He⁺ beside a point charge of −1 at a separation of 0.8: bounding the mean of (2z² − x² − y²)/2 from both sides by a moment bootstrap

An electron moves around two fixed point charges on the z axis: A, of charge 2, at z = −0.4, and B, of charge −1, at z = 0.4. Its distances are a from A and b from B. E is the ground-state energy. In atomic units, without the constant Coulomb energy between A and B,
  H = −∇²/2 + V, with V = 1/b − 2/a.
Take it as known from a trial state that E ≤ −0.98064. The trial state's other means are not bounds, however. The task is to bound the mean of (2z² − x² − y²)/2 in the exact state, without a basis set.

Use the prolate spheroidal coordinates λ = 5(a + b)/4 and μ = 5(a − b)/4, and let p = λ² − μ², so that λ ≥ 1, −1 ≤ μ ≤ 1 and V = 15μ/(2p) − 5λ/(2p). The lowest state is unique and has no nodes, so it is a function of λ and μ. With Δ = ∇²,
  |∇λ|² = 25(λ² − 1)/(4p), |∇μ|² = 25(1 − μ²)/(4p), ∇λ·∇μ = 0, Δλ = 25λ/(2p), Δμ = −25μ/(2p).
The quantity to bound is the mean of O = 2/25 − 2λ²/25 − 2μ²/25 + 6λ²μ²/25. In the trial state, which comes from a large variational calculation, this mean is about 0.30 (computed).

Let ψ be the lowest state, ⟨X⟩ the mean of X with weight |ψ|², and g = ∇ ln ψ. For any function f, ⟨f(H − E)⟩ = 0, which after integrating by parts reads
  ⟨f|g|²/2 + f(V − E) − Δf/4⟩ = 0.
For any vector field Y, integrating by parts gives
  ⟨Y·g + div Y/2⟩ = 0,
where div(h∇v) = ∇h·∇v + hΔv. Here Y and ∇f must stay bounded near the charges, have no jumps, and grow at most like a power, so that no boundary term is left. The bootstrap keeps a few of these identities, forgets that they come from a wave function, and allows any probability distribution of the configuration and of g that satisfies them. The bound is the most extreme mean of any allowed distribution. An identity that this distribution already satisfies can't improve it alone. One that it violates may not either, if other distributions tie with it. To prove a bound, add the identities with multipliers, so that f and Y become sums. Completing the square in g gives
  ⟨f(V − E) − Δf/4 + div Y/2 − |Y|²/(2f)⟩ ≤ 0, provided that f ≥ 0.
As f ≥ 0, this stays true with E raised to −0.98064. Call the function in these brackets U. Then if O + U ≥ C everywhere, ⟨O⟩ ≥ C, and if O − U ≤ C everywhere, ⟨O⟩ ≤ C. “Proved” means that this was verified rigorously for all configurations by Bernstein subdivision. Proved bounds are rounded outwards. Limits are for ε → 0⁺, and a vanishing probability can still add to a mean that is large there. The distributions are rounded, so they meet even the kept identities only to within about 3% of their terms.

Each round scans a list of 26 simple identities for single additions, taking each f with its matching Y. It also looks for groups, by adding all the identities up to some degree and, if they gain, dropping the least useful in turn. It sets aside additions that gain too little, are numerically doubtful, or would bring more than 6 new identities or 14 in all. Of the rest it keeps the one with the largest estimate of ln(old gap/new gap)/(n + 1), even if another has a better bound. Here n is the number of identities added, and the gap is to the trial state's mean of O. Any other additions shown are picked afterwards, and only if their bounds are worse and don't nearly tie. The tests on the distributions also come afterwards, and play no part in the choice.

First the lower bound. Start with (1) and (2):
  (1) f = 1: ⟨|g|²⟩/2 + 15⟨μ/p⟩/2 − 5⟨λ/p⟩/2 − E = 0.
  (2) Y = ∇λ: ⟨∇λ·g⟩ + 25⟨λ/p⟩/4 = 0.
No bound is found with these alone, so the search first adds (3) and (4):
  (3) f = λ³: ⟨λ³|g|²⟩/2 + 75⟨λ/p⟩/8 − 75⟨λ³/p⟩/4 − 5⟨λ⁴/p⟩/2 + 15⟨λ³μ/p⟩/2 − E⟨λ³⟩ = 0.
  (4) Y = λ³∇λ: ⟨λ³∇λ·g⟩ + 125⟨λ⁴/p⟩/8 − 75⟨λ²/p⟩/8 = 0.
With f = 0.024λ³ − 0.014 and Y = (0.05 + 0.013λ³)∇λ, ⟨O⟩ ≥ −0.79 is proved.
The allowed distribution with the smallest ⟨O⟩ is about this one (computed), which no wave function has:
  probability 0.85 at λ = 3.6, μ = −0.1 (1.4 from A), with g = −0.594∇λ
  probability 0.15 at λ = 1.1, μ = −1 (on the axis, 0.040 from A), with g = −3.75∇λ
  probability 8.2ε³ at λ = 1/ε + 1, μ = 1 (far away, on the axis, on the side of B), with g = −0.542∇λ

Round 1. Some of the candidate identities, tested on this distribution with E = −0.98064:
  (5) Y = ∇μ: ⟨∇μ·g⟩ − 25⟨μ/p⟩/4 = 0.
    Here the left side is 0 + 4.51 ≈ 4.51.
  (6) Y = μ∇λ: ⟨μ∇λ·g⟩ + 25⟨λμ/p⟩/4 = 0.
    Here the left side is 3.81 − 5.06 ≈ −1.25.
  (7) f = μ: ⟨μ|g|²⟩/2 + 25⟨μ/p⟩/8 − 5⟨λμ/p⟩/2 + 15⟨μ²/p⟩/2 − E⟨μ⟩ = 0.
    Here the left side is −6.68 − 2.25 + 2.02 + 5.36 − 0.23 ≈ −1.78.
  (8) f = λ: ⟨λ|g|²⟩/2 − 25⟨λ/p⟩/8 − 5⟨λ²/p⟩/2 + 15⟨λμ/p⟩/2 − E⟨λ⟩ = 0.
    Here the left side is 10.4 − 3.2 − 4.3 − 6.1 + 3.2 ≈ 0.0.
  (9) Y = λ∇λ: ⟨λ∇λ·g⟩ + 75⟨λ²/p⟩/8 − 25⟨1/p⟩/8 = 0.
    Here the left side is −14.4 + 16.1 − 2.4 ≈ −0.7.
Adding identities to those kept so far would give (computed):
  (5): ⟨O⟩ ≥ −0.60
  (6): ⟨O⟩ ≥ −0.72
  (5) and (6): ⟨O⟩ ≥ −0.45
  (6) and (7): ⟨O⟩ ≥ −0.71
  (8) and (9): ⟨O⟩ ≥ −0.74
Keep (5) and (6). With f = 1 + 0.022λ³ and Y = (0.51 − 0.4μ + 0.012λ³)∇λ + 0.8∇μ, ⟨O⟩ ≥ −0.47 is proved.
One more round was tried, but did not end in a better proved bound.

Now the upper bound. Start with (1) and (2).
No bound is found with these alone, so the search first adds (3) and (4).
With f = 0.047λ³ − 0.04 and Y = (0.06 + 0.026λ³)∇λ, ⟨O⟩ ≤ 3.2 is proved.

Round 1. Some of the candidate identities:
  (10) Y = λ²μ∇μ: ⟨λ²μ∇μ·g⟩ + 25⟨λ²/p⟩/8 − 75⟨λ²μ²/p⟩/8 = 0.
Adding identities to those kept so far would give (computed):
  (5): ⟨O⟩ ≤ 2.69
  (8) and (9): ⟨O⟩ ≤ 2.79
  (10): ⟨O⟩ ≤ 1.48
Keep (10). With f = 0.16 + 0.038λ³ and Y = (0.14 + 0.02λ³)∇λ − 0.27λ²μ∇μ, ⟨O⟩ ≤ 1.49 is proved.
The allowed distribution with the largest ⟨O⟩ is about this one (computed), which no wave function has:
  probability 0.644 at λ = 1.92, μ = −0.6 (0.53 from A), with g = −0.656∇λ − 1.39∇μ
  probability 0.32 at λ = 5.3, μ = −1 (on the axis, 1.7 from A), with g = −0.536∇λ − 1.3∇μ
  probability 0.036 at λ = 1, μ = −0.77 (between A and B, 0.092 from A), with g = −0.808∇λ − 1.05∇μ

Round 2. Some of the candidate identities, tested on this distribution with E = −0.98064:
  (6) as above.
    Here the left side is 2.35 − 2.21 ≈ 0.14.
  (5) as above.
    Here the left side is −1.31 + 1.23 ≈ −0.08.
  (11) Y = λμ∇μ: ⟨λμ∇μ·g⟩ + 25⟨λ/p⟩/8 − 75⟨λμ²/p⟩/8 = 0.
    Here the left side is 1.42 + 1.63 − 2.33 ≈ 0.72.
  (12) Y = λ∇μ: ⟨λ∇μ·g⟩ − 25⟨λμ/p⟩/4 = 0.
    Here the left side is −2.30 + 2.21 ≈ −0.09.
  (13) Y = μ∇μ: ⟨μ∇μ·g⟩ + 25⟨1/p⟩/8 − 75⟨μ²/p⟩/8 = 0.
    Here the left side is 0.83 + 0.92 − 1.26 ≈ 0.49.
  (14) f = λμ: ⟨λμ|g|²⟩/2 + 15⟨λμ²/p⟩/2 − 5⟨λ²μ/p⟩/2 − E⟨λμ⟩ = 0.
    Here the left side is −3.29 + 1.87 + 2.07 − 2.42 ≈ −1.77.
Adding identities to those kept so far would give (computed):
  (6): ⟨O⟩ ≤ 1.44
  (5): no gain (meaning under about 1% of what is left to gain)
  (12): no gain
  (13): ⟨O⟩ ≤ 1.43
  (5), (11) and (14): ⟨O⟩ ≤ 1.00
Keep (5), (11) and (14). Leaving one of them out would give, for example (computed):
  (5) and (11) alone: ⟨O⟩ ≤ 1.18
  (5) and (14) alone: ⟨O⟩ ≤ 1.23
With f = 1.758 − 0.15λμ + 0.034λ³ and Y = (1.34 + 0.019λ³)∇λ + (2 + 0.6λμ − 0.4λ²μ)∇μ, ⟨O⟩ ≤ 1.02 is proved.
The allowed distribution with the largest ⟨O⟩ is about this one (computed), which no wave function has:
  probability 0.76 at λ = 2.46, μ = −0.64 (0.73 from A), with g = −0.649∇λ − 1.04∇μ
  probability 0.12 at λ = 5.7, μ = −1 (on the axis, 1.9 from A), with g = −0.545∇λ − 1.3∇μ
  probability 0.079 at λ = 1, μ = 0.12 (between A and B, 0.35 from B), with g = −0.766∇λ − 1.14∇μ
  probability 0.041 at λ = 6.3, μ = 1 (on the axis, 2.1 from B), with g = −0.654∇λ + 1.08∇μ
  probability 0.19ε at λ = 1, μ = ε − 1 (at A), with g = −0.7∇λ − 0.927∇μ

Round 3. Some of the candidate identities, tested on this distribution with E = −0.98064:
  (6) as above.
    Here the left side is 2.01 − 1.95 ≈ 0.06.
  (13) as above.
    Here the left side is 0.26 + 0.98 − 1.46 ≈ −0.22.
  (12) as above.
    Here the left side is −1.83 + 1.95 ≈ 0.12.
  (15) Y = λ²∇μ: ⟨λ²∇μ·g⟩ − 25⟨λ²μ/p⟩/4 = 0.
    Here the left side is −3.69 + 4.31 ≈ 0.62.
  (7) as above.
    Here the left side is −0.76 − 0.54 + 0.78 + 1.17 − 0.55 ≈ 0.10.
  (9) as above.
    Here the left side is −10.2 + 10.8 − 1.0 ≈ −0.4.
Adding identities to those kept so far would give (computed):
  (6): no gain
  (12) and (13): ⟨O⟩ ≤ 0.82
  (13): ⟨O⟩ ≤ 0.90
  (15): ⟨O⟩ ≤ 0.98
  (12): no gain
  (6) and (7): ⟨O⟩ ≤ 0.97
  (9): ⟨O⟩ ≤ 0.99
Keep (12) and (13). With f = 1.79 − 0.1λμ + 0.0297λ³ and Y = (1.31 + 0.016λ³)∇λ + (1.5 + 0.4λ − μ + 1.7λμ − 0.6λ²μ)∇μ, ⟨O⟩ ≤ 0.85 is proved.
One more round was tried, but did not end in a better proved bound.

Together, −0.47 ≤ ⟨O⟩ ≤ 0.85.